⁶⁷As in the p3/2–f5/2–p1/2 shell model with a surface delta force

⁶⁷As is modelled as five protons and six neutrons outside an inert ⁵⁶Ni core, in the finite basis of the orbits 1p3/2, 0f5/2 and 1p1/2 at ε = 0, 0.8 and 1.1 MeV. They interact only through the surface delta force −4πA δ(Ω₁₂), with all radial integrals set to 1 and A = 0.2 MeV for pairs of isospin 0 and 0.25 MeV for isospin 1. Bound the ground-state energy E, the lowest of 80,115 levels.

Bounds are rounded outwards (lower ones down, upper ones up). Gaps come from the printed numbers, and each set of other percentages is rounded to sum to 100%, counting any unlisted rest.

Diagonal elements of the interaction V, in MeV:
p3/2–p3/2, J = 0…3: −0.50, −0.24, −0.10, −0.24
p3/2–f5/2, J = 1…4: −0.72, −0.29, −0.15, −0.29 (T = 0) and 0, −0.09, 0, −0.29 (T = 1)
p3/2–p1/2, J = 1, 2: −0.40, −0.24 (T = 0) and 0, −0.20 (T = 1)
f5/2–f5/2, J = 0…5: −0.75, −0.33, −0.17, −0.18, −0.07, −0.29
f5/2–p1/2, J = 2, 3: −0.16, −0.40 (T = 0) and −0.30, 0 (T = 1)
p1/2–p1/2, J = 0, 1: −0.25, −0.20
Between J = 0 pairs in p3/2, f5/2, p1/2, V ≈ [−0.50, −0.61, −0.35; −0.61, −0.75, −0.43; −0.35, −0.43, −0.25].

Average over all determinants of protons (p3/2)⁴ (f5/2)¹, neutrons (p3/2)⁴ (f5/2)². Pair counts times means of the unrounded V, isospin 0 then 1, are 10·(−0.2400) + 18·(−0.1667) for p3/2–p3/2, 6·(−0.3000) + 18·(−0.1250) for p3/2–f5/2 and (7/6)·(−0.2571) + (11/6)·(−0.1500) for f5/2–f5/2. With Σε = 2.4, this centroid gives E ≤ −7.62.

H is the sum over 55 pairs of V + (ε₁ + ε₂)/10, whose lowest eigenvalues, with their (J, T), are at least −1.389 (0, 1), −1.087 (1, 0), −0.730 (2, 1) and −0.606 (1, 0). So E ≥ 55·(−1.389) ≥ −76.40. By Sasaki's bound one pair state holds at most (11 − 1)/2 = 5 pairs, so filling the multiplets gives E ≥ 15·(−1.389) + 15·(−1.087) + 25·(−0.730) ≥ −55.39.

Minimizing ⟨H⟩ over two-body density matrices that obey necessary conditions gives a lower bound. Coupled to good angular momentum, the matrix has 63 entries, with ⟨T²⟩ ≥ 3/4. D, Q and G require ⟨O†O⟩ ≥ 0 for O = aa, a†a† and a†a, and T1 and T2 require ⟨O†O + OO†⟩ ≥ 0 for a†a†a† and a†a†a, in blocks labelled by the rank and isospin of O. Where a row's optimum clearly violates a block not yet imposed, one is named.
conditions | blocks, largest size | E ≥ | gap | violated eigenvalue | time
D | 10, 5 | −76.36 | 1964% | G(1, 0): −4.8 | 40 ms
DQ | 20, 5 | −76.31 | 1963% | G(1, 0): −4.5 | 80 ms
DG | 22, 8 | −13.92 | 89% | T2(3/2, 1/2): −0.22 | 0.1 s
DQG | 32, 8 | −13.92 | 89% | T2(3/2, 1/2): −0.22 | 0.1 s
+T1 | 45, 22 | −13.56 | 78% | T2(3/2, 1/2): −0.14 | 0.2 s
+T2 | 60, 66 | −12.31 | 41% | – | 1 s
From above, Hartree–Fock (0.2 s) gives −9.83 and diagonalization (80,115 states, 16 s) gives −10.95. So −12.31 ≤ E ≤ −10.95 MeV, with the lower bound from the +T2 row, whose own certificate isn't printed. Gaps to that upper bound are shares of 3.33 MeV, the trial state's gain below the centroid.

In the trial state, the DQG certificate's squares make up its gap of 2.97 MeV (G 86%, D 14%). Of its 12 G blocks, these matter most. Listed, from unrounded values, are the lowest eigenvalue at the DQ optimum, the MeV lost if the block is dropped, its squares' value in the trial state, and the main transitions in its leading square.
block | eigenvalue | loss | value | transitions
(1, 0) | −4.50 | 4.0 | 0.30 | 44% p3/2→p3/2, 28% f5/2→p3/2, 13% p3/2→f5/2
(1, 1) | −1.17 | 2.1 | 0.53 | 40% f5/2→p3/2, 25% f5/2→f5/2, 15% p3/2→f5/2
(3, 0) | −4.50 | 1.7 | 0.52 | 33% p1/2→f5/2, 21% f5/2→p1/2, 17% f5/2→p3/2
(2, 1) | −1.10 | 1.5 | 0.40 | 35% p1/2→p3/2, 26% f5/2→p1/2, 24% f5/2→p3/2
(3, 1) | −1.17 | 0.56 | 0.45 | 37% p1/2→f5/2, 23% f5/2→f5/2, 22% f5/2→p1/2
(2, 0) | −4.25 | 0.49 | 0.28 | 29% p1/2→p3/2, 27% f5/2→p3/2, 18% p3/2→f5/2
(4, 0) | −4.25 | 0.011 | 0.05 | 65% f5/2→p3/2, 35% p3/2→f5/2

The orbits' occupations (uncertified), and the number of pairs in the fullest J = 0 isotriplet, with I the total spin:
optimum | p3/2 | f5/2 | p1/2 | pairs | ⟨I²⟩
DQ | 4.00 | 5.35 | 1.65 | 55.00 | −567.4
DQG | 4.54 | 5.11 | 1.35 | 3.89 | 0.02
+T1 | 5.01 | 4.79 | 1.19 | 3.94 | 0.0
+T2 | 5.77 | 4.21 | 1.02 | 3.01 | 2.0
Hartree–Fock | 5.24 | 4.57 | 1.19 | 1.55 | 23.4
diagonalization | 5.38 | 4.46 | 1.16 | 2.20 | 3.8

With ⟨H⟩ ≤ −10.94 (just above the upper bound) added, the last rung proves that the lowest state has, on average, 3.31 to 7.67 nucleons in p3/2, 1.82 to 6.67 in f5/2 and 0.03 to 2.97 in p1/2. So p3/2 holds at least 0.33 fewer than the 8 of simple filling.